Ground-state conditions on ⟨XX⟩ for the spin-1/2 anisotropic XY model in a field on a six-coordinated hexagonal net, J = (1, 0.8), η = 0.25, h = 3.5

Spins 1/2 with Pauli matrices X, Y, Z sit on an infinite six-coordinated hexagonal net. Its 3D cell has six sites (A1 to A6), and A2(0,1,0) is A2 shifted by (0,1,0) cells. Each cell's 18 bonds form two symmetry classes:
class 1, J₁ = 1: A1–A2, A1–A2(0,1,0), A1–A3, A1–A3(1,1,0), A2–A3, A2–A3(1,0,0), A4–A5, A4–A5(−1,0,0), A4–A6, A4–A6(−1,−1,0), A5–A6, A5–A6(0,−1,0) (making sheets)
class 2, J₂ = 0.8: A1–A4(1,1,1), A1–A5, A2–A4, A2–A6(0,−1,1), A3–A5(−1,0,1), A3–A6 (making chains)
H = Σ J (XᵢXⱼ + η YᵢYⱼ) − h Σ Zᵢ counts each bond once, with η = 0.25 and h = 3.5. Bound x₁, the mean of ⟨XX⟩ over the class-1 bonds, from both sides, for every periodic state that has the least energy per site, e.

Bounds and ranges are rounded outwards (lower ends down, upper ends up). Widths and percentages come from the printed numbers.

Let x₁, x₂ be the means of ⟨XX⟩ over each class, y₁, y₂ those of ⟨YY⟩ over each class and m that of ⟨Z⟩ over the sites. Then e = 2x₁ + 0.8 x₂ + 0.5 y₁ + 0.2 y₂ − 3.5 m. A ground state is stationary, ⟨[H, O]⟩ = 0 for any local O. It is also stable, ⟨P†[H, P]⟩ ≥ 0, as no local operator P can lower its energy (Bratteli–Kishimoto–Robinson). Both conditions are linear in the state, so they survive averaging over symmetries.

Call A1 site 0 and its neighbours A2, A3, A2(0,1,0), A3(1,1,0), A5, A4(1,1,1) sites 1 to 6. Then
  [H, X₀]/2i = −3.5 Y₀ − 0.25 Z₀Y₁ − 0.25 Z₀Y₂ − 0.25 Z₀Y₃ − 0.25 Z₀Y₄ − 0.2 Z₀Y₅ − 0.2 Z₀Y₆
  [H, Y₀]/2i = 3.5 X₀ + Z₀X₁ + Z₀X₂ + Z₀X₃ + Z₀X₄ + 0.8 Z₀X₅ + 0.8 Z₀X₆
For P = aX₀ + ibY₀, stability reads a²(3.5 m − y₁ − 0.4 y₂) + 2ab(−3.5) + b²(3.5 m − 4x₁ − 1.6 x₂) ≥ 0 for all real a and b. In particular a = ±b gives 7m − y₁ − 0.4 y₂ − 4x₁ − 1.6 x₂ − 7 ≥ 0 and 7m − y₁ − 0.4 y₂ − 4x₁ − 1.6 x₂ + 7 ≥ 0.

Any state bounds e from above. These repeat a unit along the given cell vectors, perhaps with commuting or disjoint gates on top, so that interval arithmetic can evaluate them on the infinite lattice.
optimized unit | repeated by | e ≤
18 unentangled spins | (1,0,0) (0,1,0) (0,0,3) | −3.5009
six spins with 18 commuting gates exp(−iθSᶻSᶻ), one a bond, in local axes | (1,0,0) (0,1,0) (0,0,1) | −3.5913
one 12-site cluster | (1,1,−1) (1,0,0) (0,1,1) | −3.5565
one 16-site and one 2-site cluster joined by three 4-site and two 3-site gates | (2,1,0) (1,2,0) (0,0,1) | −3.5832

The matrix ⟨P†Q⟩ over any list of operators is positive semidefinite in every state. A ground state averaged over symmetries keeps its energy, so entries can be equated under translations and 12 point operations, and many vanish or coincide by spin symmetries and time reversal. Optimizing over the remaining entries, or moments, is a semidefinite program, whose dual certificate is verified in interval arithmetic. The list is centred on A1, with 1 included, and reach is the sum of an operator's sites' distances from the centre, in bonds. This positivity uses X, Y, Z to reach 2 (87); H's own bond strings to reach 2 (16); other Pauli strings on bonds to reach 2 (56). Stability uses X, Y, Z to reach 1 (21); bond strings to reach 1 (54). The equations come from those short products O of two listed operators whose commutator needs no new moment. Each row minimizes and maximizes x₁, and also e where no trial energy is assumed.
row | constraints | moments | equations | x₁ | width, of the possible 2 | e | seconds for x₁
1 | positivity, and e at most the unentangled state's | 795 | 0 | −0.234 to 0.016 | 13% | ≥ −3.6136 | 0.6
2 | positivity, and e at most the best trial state's | 795 | 0 | −0.168 to −0.055 | 5.7% | ≥ −3.6136 | 0.7
3 | positivity and stationarity, with no trial state | 795 | 16 | −0.334 to 0.734 | 53% | −3.6136 to 3.9066 | 0.5
4 | row 3, and stability for P on one site | 795 | 16 | −0.154 to −0.063 | 4.6% | −3.6136 to −3.5081 | 0.6
5 | row 3, and stability for sums of one-site operators | 795 | 16 | −0.133 to −0.082 | 2.6% | −3.6136 to −3.5779 | 0.6
6 | row 5, with bond strings in those sums | 1238 | 55 | −0.123 to −0.085 | 1.9% | −3.6135 to −3.5891 | 2
7 | row 6 without stationarity | 1238 | 0 | −0.136 to −0.082 | 2.7% | −3.6136 to −3.5889 | 2
8 | row 6, and e at most the best trial state's | 1238 | 55 | −0.123 to −0.085 | 1.9% | ≥ −3.6135 | 2
9 | row 8 with longer lists | 2448 | 55 | −0.123 to −0.085 | 1.9% | ≥ −3.6135 | 11

Row 9 takes H's own bond strings to reach 4 (84) for positivity. The trial energy alone (row 2) leaves a window of 0.113, stability and stationarity alone (row 6) leave 0.038, and together (row 8) they leave 0.038. With no wavefunction at all, the conditions prove e ≤ −3.5891, which beats the unentangled state but not the best one.

The rows' certificates aren't printed. Row 6 gives the best lower bound on e, and a trial state the best upper one. So −3.6135 ≤ e ≤ −3.5913, which is 0.0904 to 0.1126 below the unentangled state's −3.5009.
The result is −0.123 ≤ x₁ ≤ −0.085, from row 6. The unentangled state has −0.018, which is ruled out, and the best trial state has −0.083, which is ruled out. Row 8 also bounds other symmetry-averaged means:
mean | proved range
x₂ | −0.181 to −0.082
y₁ | 0.080 to 0.096
y₂ | 0.074 to 0.096
XX on A1–A6 (2 steps apart) | −0.015 to 0.109
XX on A1–A3(1,0,0) (2 steps apart) | −0.062 to 0.131
XX on A1–A5(0,0,1) (3 steps apart) | −0.165 to 0.121

At other fields, row 6 needs no trial state to give:
h | x₁ | e | width of e's range, relative to its lower end
0.5 | −0.334 to 0.167 | −1.5743 to −0.5488 | 65%
1.5 | −0.316 to −0.102 | −1.9848 to −1.6406 | 17%
2.5 | −0.232 to −0.103 | −2.7061 to −2.6116 | 3.5%
4.5 | −0.082 to −0.070 | −4.5827 to −4.5737 | 0.20%
5.5 | −0.065 to −0.060 | −5.5663 to −5.5620 | 0.077%
7.5 | −0.047 to −0.045 | −7.5481 to −7.5467 | 0.019%